The saturation field of the Hubbard model on the kagome lattice

Spin-½ electrons move on an infinite two-dimensional lattice with sites A, B and C in each cell. Each cell's bonds, with the far end's cell offset in brackets, are A–B, A–C, B–C, B–A(1,0), C–A(0,1), B–C(1,−1). Each site has four bonds.

  H = −Σ_bonds t T_ij + Σ_sites U d_i,

with T_ij = Σ_σ (c†_iσ c_jσ + h.c.), n_i = n_i↑ + n_i↓ and d_i = n_i↑ n_i↓. Here t = 1 and U = 16. There is n = 1 electron per site. A field adds −ω times the total Sᶻ. What is the least ω = ω_c at which the state with all spins up is a ground state?

Bounds are rounded outwards (lower ones down, upper ones up), and Lanczos's values of Δ up; a tiny safety margin can shift even round values. Percentages come from the printed bounds.

A lower bound on ω_c. The polarized state cannot hop, and is an eigenstate of H with energy 0 per site. If one flipped spin changes H by Δ, a dilute gas of them wins for ω < −Δ. Apply S⁻_A − S⁻_B, summed over the cells R with phase exp(ik·R) at k = (0, π). Lanczos's recursion from this state has the diagonal elements 0, 16, 16, 16, 16 and squared couplings 12, 10, 271/30, 73559/8130. Two vectors give Δ = 8 − √(64 + 12) ≤ −0.7177, and further ones −0.7432, −0.7440 and −0.7441.
A larger basis has every configuration, up to translation, that H reaches in a few steps from a flip within one site. At k = (2π/3, −2π/3) the proved bounds are:
steps | configurations | ω_c is at least
1 | 15 | 0.7252
2 | 39 | 0.7434
3 | 81 | 0.7441
Going on to 885 configurations adds nothing at this precision.
The flip can also fall apart. A hole at k = (0, 0) changes H by at most −2.0000, and a distant down electron at k = (0, 0) by at most 12.0000, which together prove nothing.

An upper bound. Spread the terms of one cell of H − ωSᶻ − μ Σ n_i over equivalent places in a cluster operator h. The whole is then a positive sum of symmetric copies of h, so if all spins up is lowest in each, it is an exact ground state. The table has the least ω for which this was proved, with each type of term's total shared equally and with the shares optimized. All sites are equivalent. Sites are named by position, so B10 is site B of cell (1,0).
row | sites | bonds | equal weights | optimized | excess over 0.7441 | seconds
(a) | A00 B00 | 1 | 3.314 | 3.314 | 345% | <0.1
(b) | A00 B00 C00 | 3 | 1.434 | 1.434 | 93% | <0.1
(c) | A00 B00 C00 A01 | 4 | 1.901 | 1.240 | 67% | 0.2
(d) | A01 B01 C01 C10 A11 | 6 | 1.676 | 0.996 | 34% | 0.2
(e) | A01 B01 C01 A02 C10 A11 | 7 | 1.810 | 0.966 | 30% | 0.8
(f) | A01 B01 C01 A10 B10 C10 A11 | 9 | 1.602 | 0.899 | 21% | 3

Row (a), with sites numbered from 1 as listed, has bonds 12. At ω = 3.32 and μ = 13.64, take
  h = −6 T_12 + 48(d_1 + d_2)/2 − 40.92(n_1 + n_2)/2 − 9.96(Sᶻ_1 + Sᶻ_2)/2.
All spins up has −45.9. With Sᶻ lower by ½, 1, 3/2, … the lowest levels exceed that by about 0.03, 0.009, 5.01, 9.96. So ω_c ≤ 3.32. The table's 3.314 has a separate certificate, not shown, with less rounded coefficients.

Row (b) has bonds 12 13 23. At ω = 1.44 and μ = 3.344, take
  h = −6(T_12 + T_13 + T_23)/3 + 48(d_1 + d_2 + d_3)/3 − 10.032(n_1 + n_2 + n_3)/3 − 4.32(Sᶻ_1 + Sᶻ_2 + Sᶻ_3)/3.
All spins up has −12.192. The levels exceed that by about 2.06, 0.007, 0.01, 1.45, 4.94, 4.32. So ω_c ≤ 1.44. The table's 1.434 has a separate certificate.

Row (d) has bonds 12 13 23 24 25 45. At ω = 1 and μ = 5.963, take
  h = −4.958(T_12 + T_23 + T_24 + T_25)/4 − 1.042(T_13 + T_45)/2 + 14.845(d_1 + d_3 + d_4 + d_5)/4 + 33.155 d_2 − 2.793(n_1 + n_3 + n_4 + n_5)/4 − 15.096 n_2 − 1.774(Sᶻ_1 + Sᶻ_3 + Sᶻ_4 + Sᶻ_5)/4 − 1.226 Sᶻ_2.
All spins up has −19.389. The levels exceed that by about 0.40, 0.002, 0.16, 0.01, 0.05, 0.47, 0.86, 1.00, 2.96, 3.00. So ω_c ≤ 1. The table's 0.996 has a separate certificate.

Row (e) has bonds 12 13 23 25 26 34 56. At ω = 0.97 and μ = 7.606, take
  h = −1.161 T_12 − 0.66 T_13 − 1.37 T_23 − 2.144(T_25 + T_26)/2 − 0.253 T_34 − 0.412 T_56 + 2.982 d_1 + 30.64 d_2 + 8.664 d_3 − 0.03 d_4 + 5.744(d_5 + d_6)/2 − 1.288 n_1 − 14.849 n_2 − 4.123 n_3 + 0.013 n_4 − 2.571(n_5 + n_6)/2 − 0.438 Sᶻ_1 − 1.125 Sᶻ_2 − 0.562 Sᶻ_3 − 0.065 Sᶻ_4 − 0.72(Sᶻ_5 + Sᶻ_6)/2.
All spins up has −24.273. The levels exceed that by about 0.0009, 0.002, 0.003, 0.007, 0.03, 0.07, 0.41, 0.45, 0.99, 1.06, 2.84, 2.91. So ω_c ≤ 0.97. The table's 0.966 has a separate certificate.

Row (f) is best, and equal weights reach only 1.434. Result: 0.7441 ≤ ω_c ≤ 0.899. So no larger complex can lie more than 0.1549 per flip below the best of the trial states. The upper bound comes from row (f), by a separate certificate that is not shown.